Rydberg blockade on a 6×3 array, at detuning Δ = 3

18 atoms sit on a square grid of spacing 1:
  1  2  3
  4  5  6
  7  8  9
 10 11 12
 13 14 15
 16 17 18
A radius of 1.6 blockades 47 pairs. No such pair may be doubly excited. In units of half the Rabi frequency, H = −Σ σˣᵢ − Δk on the allowed configurations, where k counts excited atoms and Δ = 3. Bound the lowest energy E₀.

Bounds, including those on Hψ/ψ, ⟨k⟩ and the cliques' levels, are rounded outwards (lower ones down, upper ones up). Widths come from the printed bounds.

Keeping the blockade only inside the cliques {1,2,4,5}, {3,6}, {7,10}, {8,9,11,12}, {13,16}, {14,15,17,18} enlarges the space, which can only lower the energy. Each clique is then a superatom whose drive grows as √size, with lowest level −(3 + √(9 + 4×4))/2 = −4 and −(3 + √(9 + 4×2))/2 > −3.562, so E₀ ≥ −3×4 − 3×3.562 = −22.686.

Off-diagonal elements are ≤ 0, so E₀ ≥ min Hψ/ψ for any ψ > 0 (Barta). The N(k) configurations with k excitations leave at most F(k) atoms free to be excited. Take ψ = 1.26ᵏ. Then Hψ/ψ (last column) is lowest for an excited set that leaves the most free:
k | N | such a set | its free atoms | F | −k/1.26 − 3k − 1.26F ≥
0 | 1 | {} | {1…18} | 18 | −22.68
1 | 18 | {1} | {3,6…18} | 14 | −21.44
2 | 106 | {1,3} | {7…18} | 12 | −22.71
3 | 248 | {1,3,7} | {9,12…18} | 8 | −21.47
4 | 250 | {1,3,7,9} | {13…18} | 6 | −22.74
5 | 108 | {1,3,7,9,13} | {15,18} | 2 | −21.49
6 | 16 | {1,3,7,9,13,15} | {} | 0 | −22.77
So this ψ gives E₀ ≥ −22.77. From above, ψ = 3.1ᵏ weights the rows by N×9.61ᵏ, mostly k = 4 (9.0%), k = 5 (37.2%) and k = 6 (52.9%). The unrounded weights give ⟨k⟩ ≥ 5.419, so E₀ ≤ −(3 + 2/3.1)⟨k⟩ ≤ −19.75.

Now let ψ be any function of k. Barta gives E₀ ≥ −22.13 if every ratio r(k) = ψ(k+1)/ψ(k) has F(k)r(k) ≤ 22.13 − 3k − k/r(k−1). Rounding each down:
  r(0) = 22.13/18 → 1.229
  r(1) = (22.13 − 3 − 1/1.229)/14 → 1.308
  r(2) = (22.13 − 6 − 2/1.308)/12 → 1.216
  r(3) = (22.13 − 9 − 3/1.216)/8 → 1.332
  r(4) = (22.13 − 12 − 4/1.332)/6 → 1.187
  r(5) = (22.13 − 15 − 5/1.187)/2 → 1.458
and finally 22.13 − 18 − 6/1.458 ≈ 0.015 ≥ 0. This is a tridiagonal eigenproblem with squared off-diagonals (k+1)F(k) = 18, 28, 36, 32, 30, 12. Rayleigh's upper bound replaces F(k) by its mean (k+1)N(k+1)/N(k), giving 18, 2²×106/18 ≈ 23.6, 3²×248/106 ≈ 21.1, 4²×250/248 ≈ 16.1, 5²×108/250 ≈ 10.8, 6²×16/108 ≈ 5.33.

Or each excited atom brings its own factor:
atoms | neighbours | factor | true occupation ≈
1, 3, 16, 18 | 1: {2,4,5} | 1.68 | 0.76
2, 17 | 2: {1,3,4,5,6} | 0.24 | 0.001
4, 6, 13, 15 | 4: {1,2,5,7,8} | 1.68 | 0.13
7, 9, 10, 12 | 7: {4,5,8,10,11} | 1.68 | 0.43
5, 14 | 5: {1,2,3,4,6,7,8,9} | 0.24 | 0.0003
8, 11 | 8: {4,5,6,7,9,10,11,12} | 0.24 | 0.001
Of the 747 configurations, none is worse than the first of these three:
  none excited, all free: −12×1.68 − 6×0.24 ≥ −21.600
  {1,3} excited, {7…18} free: −6 − 2/1.68 − 8×1.68 − 4×0.24 ≥ −21.591
  {1,3,7,9} excited, {13…18} free: −12 − 4/1.68 − 4×1.68 − 2×0.24 ≥ −21.581
So E₀ ≥ −21.600, against −22.77 with one factor.

Barta's and Rayleigh's bounds, each optimized separately, with parameters counted after symmetry and widths relative to the 2.7099 that driving provably gains below −18:
  ψ(k), from the two tridiagonal eigenvalues (6 parameters): [−22.1234, −19.7852], 86%
  a factor per excited atom (6 parameters): [−21.5745, −20.6113], 36%
  × a function of k (11 parameters): [−21.4247, −20.6134], 30%
  × a factor per free atom (16 parameters): [−20.8577, −20.6991], 5.9%
  × pair factors at distance 2 in the blockade graph (29 parameters, 0.1 s): [−20.8130, −20.7003], 4.2%
  eigenvector (all 747 configurations): [−20.7100, −20.7099]

Eigenvectors also give E₀ ≥ −19.4021 at Δ = 2.75 and −22.04 at 3.25. By concavity in Δ, the ground state's ⟨k⟩ lies between 4(20.7099 − 19.4021) = 5.2312 and 4(22.04 − 20.7099) = 5.3204. So a measurement finds one of the 16 maximum independent sets with probability ≥ ⟨k⟩ − 5 ≥ 0.2312 (numerically 0.47).